A ground-state bootstrap for a spin-½ chain of period two with XXZ, YYZ and XZ terms

Each cell n ∈ ℤ has two spins ½, with Pauli matrices (Xₙ, Yₙ, Zₙ) and (X′ₙ, Y′ₙ, Z′ₙ), and

H = Σₙ [XₙX′ₙZₙ₊₁ + YₙY′ₙZₙ₊₁ + X′ₙZₙ₊₁].

Without a trial state, bound ⟨YₙY′ₙZₙ₊₁⟩ and the energy per cell, e, in every translation-invariant ground state.

Bounds are rounded outwards (lower ones down, upper ones up). Widths and percentages come from the printed bounds.

A ground state is stationary and no local operator A can lower its energy, so ⟨[H, A]⟩ = 0 and ⟨A†[H, A]⟩ ≥ 0. For example,

[H, Xₙ] = 2i(X′ₙ₋₁Yₙ + Xₙ₋₁X′ₙ₋₁Yₙ + Yₙ₋₁Y′ₙ₋₁Yₙ − ZₙY′ₙZₙ₊₁),
[H, Zₙ] = 2i(XₙY′ₙZₙ₊₁ − YₙX′ₙZₙ₊₁),
[H, X′ₙ] = 2i(−YₙZ′ₙZₙ₊₁),
[H, Z′ₙ] = 2i(−Y′ₙZₙ₊₁ − XₙY′ₙZₙ₊₁ + YₙX′ₙZₙ₊₁).

A semidefinite program over locally translation-invariant density matrices on five spins (ordered 1, 1′, 2, …) gives only ⟨YₙY′ₙZₙ₊₁⟩ ≥ −0.708. Each line adds one equation, or the real part of one inequality, rescaled and with its strings translated to the origin. It was picked for its gain and brevity, from up to 12 violated ones tried at that step. Its value at the previous optimum and the program's new bound follow. Any last steps that gained almost nothing are left out.
- A = Y′₁ + 3iZ₁X′₁: ⟨X′₁Z₂ + 10X₁X′₁Z₂ − 6Y₁Y′₁Z₂⟩ ≤ 0 (was 5.14), and still ⟨YₙY′ₙZₙ₊₁⟩ ≥ −0.708.
- A = Z₁Y′₁Z₂: ⟨X₁ + Z₁Z′₁ + Z₁Y′₁X₂Y′₂Z₃ − Z₁Y′₁Y₂X′₂Z₃⟩ = 0 (was −0.64), and now ⟨YₙY′ₙZₙ₊₁⟩ ≥ −0.702.
- A = Y′₁ + iZ₁X′₁: ⟨X′₁Z₂ + 2X₁X′₁Z₂ − 2Y₁Y′₁Z₂⟩ ≤ 0 (was 0.49), and now ⟨YₙY′ₙZₙ₊₁⟩ ≥ −0.681.
- A = Z₁Z′₁Y₂Z′₂: ⟨X₁X′₁X₂Z′₂ + Y₁Y′₁X₂Z′₂ + Z₁Z′₁X′₂Z₃ − Z₁Z′₁Y₂Y′₂Z₃⟩ = 0 (was −0.98), and now ⟨YₙY′ₙZₙ₊₁⟩ ≥ −0.649.

Starting afresh from ⟨YₙY′ₙZₙ₊₁⟩ ≤ 0.708:
- A = Y′₁X₂: ⟨Y₁Y′₁Z₂⟩ ≤ 0 (was 0.71), and now ⟨YₙY′ₙZₙ₊₁⟩ ≤ 0.001.

Starting afresh from e ≤ 1.728:
- A = 2X₂ − iX′₁Y₂: ⟨4X₁ + 5X′₁Z₂ + 6X₁X′₁Z₂ + 8Y₁Y′₁Z₂⟩ ≤ −4 (was 12.23), and now e ≤ 0.022.
- A = Z₁Y′₁Z₂: ⟨X₁ + Z₁Z′₁ + Z₁Y′₁X₂Y′₂Z₃ − Z₁Y′₁Y₂X′₂Z₃⟩ = 0 (was −0.73), and now e ≤ −0.019.
- A = Z₁Z′₁: ⟨X′₁Z₂⟩ ≤ 0 (was 0.52), and now e ≤ −0.056.

The state may be averaged over complex conjugation and over the Pauli strings that commute with H, which settles many equations. With the remaining ones that fit the window (for single strings A within it), and the inequalities of all A on k adjacent spins, the bounds are as follows. Widths are those of e, relative to the estimate |e| ≈ 1.63527 from the trial state below.

spins | k | equations | ⟨YₙY′ₙZₙ₊₁⟩ | e | width / |e| | time
3 | 1 | 0 | −1 to 0.001 | −2.171 to 0.001 | 133% | 0.05 s
4 | 1 | 1 | −1 to 0.001 | −2.171 to 0.001 | 133% | 0.05 s
5 | 3 | 9 | −0.559 to −0.375 | −1.696 to −1.517 | 11% | 0.3 s
6 | 3 | 11 | −0.556 to −0.378 | −1.695 to −1.518 | 11% | 0.4 s
7 | 4 | 72 | −0.521 to −0.408 | −1.682 to −1.591 | 5.6% | 9 s

A matrix-product state of bond dimension 32 has ⟨YₙY′ₙZₙ₊₁⟩ = −0.4412 and proves e ≤ −1.63527. On seven spins:

conditions | ⟨YₙY′ₙZₙ₊₁⟩
equations only | −0.601 to 0.601
equations, k = 1 | −0.601 to 0.001
equations, k = 2 | −0.548 to −0.134
equations, k = 3 | −0.524 to −0.390
equations, k = 4 | −0.521 to −0.408
e ≤ −1.63527 only | −0.641 to −0.353
equations, k = 4, e ≤ −1.63527 | −0.521 to −0.432

The interval from commutators, of width 0.113, is 2.5 times narrower than the one from the trial energy, of width 0.288. On seven spins positivity alone gives e ≥ −1.682, and commutators add nothing to these digits. Without a trial state, the best bounds are −0.521 ≤ ⟨YₙY′ₙZₙ₊₁⟩ ≤ −0.408 and −1.682 ≤ e ≤ −1.591. They come from the first table's row for seven spins. The programs' certificates are not printed.